Power iteration with two-sided bounds for hard-core bosons on a square with a triangular roof

The bonds ⟨ij⟩ are 1–2, 1–4, 1–5, 2–3, 2–5, 3–4. N bosons, at most one to a site, have H = Σ [V nᵢnⱼ − t(bᵢ†bⱼ + bⱼ†bᵢ)]. Enclose the lowest eigenvalue E₀ for
  (a) N = 2; t = 3; V = −1
  (b) N = 2; t = 1; V = −2
  (c) N = 2; t = 2 on 1–2, 1–5, 2–5 and 1 elsewhere; V = −4 on 3–4, 4 on 1–4, 2–3 and −1 elsewhere

Bounds are rounded outwards (lower ones down, upper ones up). Percentages come from the rounded numbers as printed.

(a) No off-diagonal element is positive, so by Perron–Frobenius some ground state is nonnegative and has every symmetry. Up to the site permutation (1 2)(3 4), the amplitudes (with their weights) are ψ₁ on 11000 (1), ψ₂ on 10100 (2), ψ₃ on 10010 (2), ψ₄ on 10001 (2), ψ₅ on 00110 (1), ψ₆ on 00101 (2). The weight w counts the configurations that share an amplitude. H is symmetric for the squared norm Σ wψ², and ⟨H⟩ = Σ wψ(Hψ)/Σ wψ². On the amplitudes, H acts as
  (Hψ)₁ = −ψ₁ − 6ψ₂ − 6ψ₄
  (Hψ)₂ = −3ψ₁ − 6ψ₃ − 3ψ₅ − 3ψ₆
  (Hψ)₃ = −6ψ₂ − ψ₃ − 3ψ₆
  (Hψ)₄ = −3ψ₁ − 4ψ₄ − 3ψ₆
  (Hψ)₅ = −6ψ₂ − ψ₅
  (Hψ)₆ = −3ψ₂ − 3ψ₃ − 3ψ₄ − 3ψ₆

For any positive ψ, E₀ lies between the least and the greatest ratio Hψ/ψ (Collatz–Wielandt), taken entry by entry. A well-chosen constant minus H amplifies the ground state. Apply 5 − H repeatedly, removing common factors. Each row gives valid bounds, rounded outwards, with the first entry that sets each, and the best are kept:
ψ | Hψ | least ratio | greatest ratio
(1, 1, 1, 1, 1, 1) | (−13, −15, −10, −10, −7, −12) | −15.0000 (ψ₂) | −7.0000 (ψ₅)
(18, 20, 15, 15, 12, 17) | (−228, −231, −186, −165, −132, −201) | −12.6667 (ψ₁) | −11.0000 (ψ₄)
(318, 331, 261, 240, 192, 286) | (−3744, −3954, −3105, −2772, −2178, −3354) | −11.9457 (ψ₂) | −11.3437 (ψ₅)
The last ψ has ⟨H⟩ = −9096174/772144 ≤ −11.7804.

Hence −11.9457 ≤ E₀ ≤ −11.7804, a gap of 1.5% of the trial energy's depth below the best unsymmetrized configuration (at −1). Numerically (uncertified) E₀ ≈ −11.7834, so the lower bound has 98% of the slack.

(b) Now
  (Hψ)₁ = −2ψ₁ − 2ψ₂ − 2ψ₄
  (Hψ)₂ = −ψ₁ − 2ψ₃ − ψ₅ − ψ₆
  (Hψ)₃ = −2ψ₂ − 2ψ₃ − ψ₆
  (Hψ)₄ = −ψ₁ − 3ψ₄ − ψ₆
  (Hψ)₅ = −2ψ₂ − 2ψ₅
  (Hψ)₆ = −ψ₂ − ψ₃ − ψ₄ − ψ₆

Apply −1 − H repeatedly:
ψ | Hψ | least ratio | greatest ratio
(1, 1, 1, 1, 1, 1) | (−6, −5, −5, −5, −4, −4) | −6.0000 (ψ₁) | −4.0000 (ψ₅)
(5, 4, 4, 4, 3, 3) | (−26, −19, −19, −20, −14, −15) | −5.2000 (ψ₁) | −4.6666 (ψ₅)
(21, 15, 15, 16, 11, 12) | (−104, −74, −72, −81, −52, −58) | −5.0625 (ψ₄) | −4.7272 (ψ₅)
(83, 59, 57, 65, 41, 46) | (−414, −284, −278, −324, −200, −227) | −4.9880 (ψ₁) | −4.8135 (ψ₂)
(331, 225, 221, 259, 159, 181) | (−1630, −1113, −1073, −1289, −768, −886) | −4.9769 (ψ₄) | −4.8301 (ψ₅)
The last ψ has ⟨H⟩ = −2625192/533458 ≤ −4.9210.

Hence −4.9769 ≤ E₀ ≤ −4.9210, a gap of 1.9% of the trial energy's depth below the best unsymmetrized configuration (at −2). Numerically E₀ ≈ −4.9221, so the lower bound has 98% of the slack.

(c) Now
  (Hψ)₁ = −ψ₁ − 2ψ₂ − 4ψ₄
  (Hψ)₂ = −ψ₁ − 3ψ₃ − ψ₅ − 2ψ₆
  (Hψ)₃ = −3ψ₂ + 4ψ₃ − 2ψ₆
  (Hψ)₄ = −2ψ₁ − 3ψ₄ − ψ₆
  (Hψ)₅ = −2ψ₂ − 4ψ₅
  (Hψ)₆ = −2ψ₂ − 2ψ₃ − ψ₄ − ψ₆

Apply 3 − H repeatedly:
ψ | Hψ | least ratio | greatest ratio
(1, 1, 1, 1, 1, 1) | (−7, −7, −1, −6, −6, −6) | −7.0000 (ψ₁) | −1.0000 (ψ₃)
(10, 10, 4, 9, 9, 9) | (−66, −49, −32, −56, −56, −46) | −8.0000 (ψ₃) | −4.9000 (ψ₂)
(96, 79, 44, 83, 83, 73) | (−586, −457, −207, −514, −490, −402) | −6.1928 (ψ₄) | −4.7045 (ψ₃)
(874, 694, 339, 763, 739, 621) | (−5314, −3872, −1968, −4658, −4344, −3450) | −6.1049 (ψ₄) | −5.5555 (ψ₆)
The last ψ has ⟨H⟩ = −25956300/4438731 ≤ −5.8476.

Hence −6.1049 ≤ E₀ ≤ −5.8476, a gap of 14% of the trial energy's depth below the best unsymmetrized configuration (at −4). Numerically E₀ ≈ −5.8725, so the lower bound has 90% of the slack.